A moment hierarchy for Mn₁₅ as a gyroelongated triangular cupola

Sites 1…6, 13, 14, 15 are Mn⁴⁺ (s = 3/2); sites 7…12 are Mn³⁺ (s = 2). H = Σ J Sᵢ·Sⱼ over 33 bonds (model values, cm⁻¹):
J = 30 on the path 1–2–…–7, 1–6, 1–7, 1–8, 1–13, 2–8, 2–9, 2–13, 3–9, 3–10, 3–14, 4–10, 4–11, 4–14, 5–11, 5–12, 5–15, 6–12, 6–15, 13–14, 13–15, 14–15
J = 4 on 7–8, 7–12, 8–9, 9–10, 10–11, 11–12
It has 4.1×10⁹ states and 6 site symmetries. Enclose its ground-state energy E₀.

Bounds are rounded outwards (lower ones down, upper ones up). Gaps and percentages come from the printed bounds.

Luttinger–Tisza. As a matrix, J + diag(μ) ⪰ 0 for μ = 70.5 on {1…6}, 24.8 on {7,9,11}, 42.5 on {8,10,12} and 88.4 on {13,14,15}. Then H + ½Σ μSᵢ² is a sum of squares, and E₀ ≥ −½Σ μ s(s+1) = −½(6×70.5×3.75 + 3×24.8×6 + 3×42.5×6 + 3×88.4×3.75) ≥ −1896.1. With s² instead, unentangled states have ⟨H⟩ ≥ −1178.1.

Or split H into solvable pieces and their symmetry images, and add up the minima. S(A) sums the spins on the sites A:
  2 S₁·S(6,8,13) ≥ −2×(3/2)×(5 + 1) = −18 [6 images]
  12 S(1,2,8)² ≥ 0; likewise S(3,4,10)² and S(5,6,12)²
  3 S(1,2,13)² ≥ 3×(1/2)×(3/2) = 2.25; likewise S(3,4,14)² and S(5,6,15)²
  13 S(1,6,7)² ≥ 0; likewise S(2,3,9)² and S(4,5,11)²
  2 S(1,7,8)² ≥ 2×(1/2)×(3/2) = 1.5; likewise S(2,8,9)², S(3,9,10)², S(4,10,11)², S(5,11,12)² and S(6,7,12)²
  22 S₁₃·S(1,2) ≥ −22×(3/2)×(3 + 1) = −132; likewise S₁₄·S(3,4) and S₁₅·S(5,6)
  15 S(13,14,15)² ≥ 15×(1/2)×(3/2) = 11.25
Pairs in several pieces get their full J: 24 + 6 = 30 on 1–2; 26 + 2×2 = 30 on 1–6; 26 + 4 = 30 on 1–7; 24 + 4 + 2 = 30 on 1–8; 22 + 6 + 2 = 30 on 1–13 (and pairs equivalent by symmetry). Subtract the squares' s(s+1) terms, 234×3.75 + 99×6 = 1471.5. So E₀ ≥ −6×18 + 3×2.25 + 6×1.5 − 3×132 + 11.25 − 1471.5 = −1948.5. Luttinger–Tisza's optimum would make 22 S₁₃·S(1,2) ≈ −160, below its minimum.

Matrix-product states of spin 1/2 keeping 10, 30, 100 and 300 multiplets (18 s) certify E₀ ≤ −1419.3, −1457.7, −1465.5 and −1466.3. From below, minimize ⟨H⟩ over moments that obey ⟨O†O⟩ ≥ 0 for O in a growing span of operators, and two commutator conditions that any ground state meets. Quadratics are Sᵢ·Sⱼ, Sᵢ×Sⱼ and the symmetric traceless tensors SᵢᵃSⱼᵇ (also with i = j). Gaps are relative to the best trial energy, −1466.3:
  the identity and the 15 spins, which is Luttinger–Tisza with the best μ (22 moments, <0.1 s): E₀ ≥ −1893.9, gap 29%
  + quadratics on the 33 bonds (347 moments, 0.1 s): E₀ ≥ −1520.2, gap 3.7%
  + quadratics on 78 pairs within distance 2 (942 moments, 1 s): E₀ ≥ −1503.8, gap 2.6%
  + quadratics on all 105 pairs (996 moments, 2 s): E₀ ≥ −1500.9, gap 2.4%
  + ⟨[H, Sᵢ·Sⱼ×Sₖ]⟩ = 0 (996 moments, 2 s): E₀ ≥ −1499.4, gap 2.3%
  + ⟨[O†, [H, O]]⟩ ≥ 0 (996 moments, 8 s): E₀ ≥ −1495.9, gap 2.0%
So −99.73 ≤ E₀/15 ≤ −97.75. Entanglement gains at least −1178.1 + 1466.3 = 288.2 cm⁻¹, and the enclosure's width, 29.6, is 10% of that.

The quadratics gain 393 in reaching −1500.9. That bound falls to −1548.1 (12% of the gain lost) without Sᵢ·Sⱼ, falls to −1773.8 (69% of the gain lost) without Sᵢ×Sⱼ and barely changes without the tensors.

Uncertified mean ⟨Sᵢ·Sⱼ⟩ in the last relaxation (trial state in brackets), for 42 of the 105 pairs:
  distance 1: 1.43 (1.55) on 3 pairs like 1–2, −0.49 (−0.36) on 3 pairs like 1–6, −2.54 (−2.52) on 6 pairs like 1–7, −3.39 (−3.39) on 6 pairs like 1–8, −2.35 (−2.37) on 6 pairs like 1–13, 1.67 (1.64) on 6 pairs like 7–8, −1.45 (−1.36) on 3 pairs like 13–14
  distance 2: −0.84 (−0.82) on 6 pairs like 1–3
  distance 3: −1.07 (−1.13) on 3 pairs like 1–4
The pieces' gap of 33% arises as the trial state's unrounded correlations give 2 S₁·S(6,8,13) ≈ −12.2 against −18, 12 S(1,2,8)² ≈ 36 against 0, 3 S(1,2,13)² ≈ 15 against 2.25, 13 S(1,6,7)² ≈ 35 against 0, 2 S(1,7,8)² ≈ 14 against 1.5, 22 S₁₃·S(1,2) ≈ −104 against −132 and 15 S(13,14,15)² ≈ 46 against 11.25.

With ⟨H⟩ at most the trial energy, quadratics and commutators certify that in any ground state ⟨Sᵢ·Sⱼ⟩, averaged over the 3 pairs like 1–2, is in [0.23, 2.03], out of [−3.75, 2.25]. Likewise S(S+1) ≤ 26.6, so the total spin is at most 9/2.